How much charge puts ON¹⁴⁺'s 1sσ level at −78.125?

An electron in ℝ³ has H = −½Δ − λ(8/r_A + 7/r_B) in atomic units, with A and B fixed 0.12 apart. 1sσ is the lowest level with axial angular momentum 0. We enclose the coupling λ at which its energy is −78.125.

Bounds are rounded outwards (lower ones down, upper ones up), and the denominator ⟨P·WP⟩ is rounded down. Gaps come from the printed bounds.

Put ξ = (r_A+r_B)/0.12, η = (r_B−r_A)/0.12 and ψ = e^(−0.75ξ)P(ξ,η). Times 2r_Ar_B, the equation becomes LP = λWP, with W = 1.8ξ + 0.12η ≥ 1.68 and
LP = −(ξ²−1)(P_ξξ − 1.5P_ξ) − 2ξ(P_ξ − 0.75P) − (1−η²)(P_ηη − 0.5625P) + 2ηP_η.
L is symmetric for the weight e^(−1.5ξ), under which ξ and η are independent, with ⟨ξ⟩ = 5/3, ⟨ξ²⟩ = 29/9, ⟨ξ³⟩ = 67/9, ⟨ξ⁴⟩ = 563/27, ⟨η²⟩ = 1/3, ⟨η⁴⟩ = 1/5, ⟨η⁶⟩ = 1/7 and ⟨η⁸⟩ = 1/9.

λ is the lowest eigenvalue of this problem, and Temple's bound needs a floor ρ under the second. The values of 1/λ are the eigenvalues of the attraction relative to −½Δ + 78.125. For one charge Z they are (2/25)Z times 1 (once), 1/2, 1/3, …, from hydrogen's levels at m = 0. By Weyl's inequality, the sum's second is at most A's second plus B's first. So 1/λ₂ ≤ (16/25)(1/2) + (14/25)(1), and ρ = 25/22 will do. Adding the two top ones already gives λ ≥ 5/6.

L acts as
L(1) = 0.5625 + 1.5ξ − 0.5625η²,
L(η²) = −2 + 6.5625η² + 1.5ξη² − 0.5625η⁴,
L(ξ) = −1.5 − 1.4375ξ + 3ξ² − 0.5625ξη²,
L(η) = 2.5625η + 1.5ξη − 0.5625η³,
so P = 19 + ξ + η + 2η² has LP = 5.1875 + 27.0625ξ + 2.5625η + 3ξ² + 1.5ξη + 2.4375η² + 2.4375ξη² − 0.5625η³ − 1.125η⁴ and WP = 34.2ξ + 2.28η + 1.8ξ² + 1.92ξη + 0.12η² + 3.6ξη² + 0.24η³.
Then ⟨P·LP⟩/⟨P·WP⟩ ≈ 1341.704/1405.682, the mean, is between 0.95448 and 0.95449, so λ ≤ 0.95449. The residual f = LP − 0.95WP is
5.1875 − 5.4275ξ + 0.3965η + 1.29ξ² − 0.324ξη + 2.3235η² − 0.9825ξη² − 0.7905η³ − 1.125η⁴.
Averaged over η, f² is about 33.101 − 66.253ξ + 48.042ξ² − 14.848ξ³ + 1.6641ξ⁴, and its exact coefficients give ⟨f²⟩ ≤ 1.65. The variance is at most ⟨f²/W⟩/⟨P·WP⟩, and W ≥ 1.68 puts that under 1.65/(1.68×1405.682) ≤ 0.000699. Temple's bound, mean − variance/(ρ − mean), is λ ≥ 0.95448 − 0.000699/(25/22 − 0.95449) ≥ 0.9506.

Goerisch's device recovers what W ≥ 1.68 wastes: for any polynomial w, ⟨f²/W⟩ ≤ 2⟨fw⟩ − ⟨Ww²⟩ + ⟨(f−Ww)²⟩/1.68. From 0.983 at w = 0, the best w of degrees (0,1) in ξ and η gives 0.898 (λ ≥ 0.95096), (1,2) gives 0.563 (λ ≥ 0.95227), (1,4) gives 0.558 (λ ≥ 0.95229), (2,6) gives 0.405 (λ ≥ 0.95289) and (4,8) gives 0.353 (λ ≥ 0.95309).

At w = 0, dropping any term but the 19 from 19 + ξ + η + 2η² leaves [0.921, 0.957] without 2η², [0.930, 0.956] without ξ and [0.9468, 0.9553] without η.

Lehmann's method maximizes Temple's bound over all P of given degrees in ξ and η, still with ρ = 25/22. The small w has the same degrees as P, and the large w, which the gap refers to, one more in ξ and two more in η. Each row raises whichever degree turns out to help more.
degrees | λ ≥ (small w) | λ ≥ (large w) | λ ≤ | gap/λ | time
(0,0) | 0.904 | 0.923 | 0.959 | 3.8% | 1 ms
(1,0) | 0.920 | 0.934 | 0.957 | 2.4% | 2 ms
(1,1) | 0.923 | 0.935 | 0.957 | 2.3% | 4 ms
(1,2) | 0.9525 | 0.9531 | 0.9545 | 0.15% | 7 ms
(2,2) | 0.95398 | 0.95410 | 0.95436 | 0.027% | 10 ms
(3,2) | 0.954215 | 0.954262 | 0.954349 | 0.0091% | 20 ms
(4,2) | 0.954262 | 0.954294 | 0.954348 | 0.0057% | 40 ms
(4,3) | 0.954311 | 0.954323 | 0.954347 | 0.0025% | 70 ms
(4,4) | 0.954330 | 0.954334 | 0.954346 | 0.0013% | 0.1 s

By scaling, charges 8 and 7 at the distance 0.12λ have the energy (−78.125)/λ². By the virial theorem, distance times energy falls as they part, so ON¹⁴⁺ at 0.12 has 1sσ below (−78.125)/0.954346 ≤ −81.86.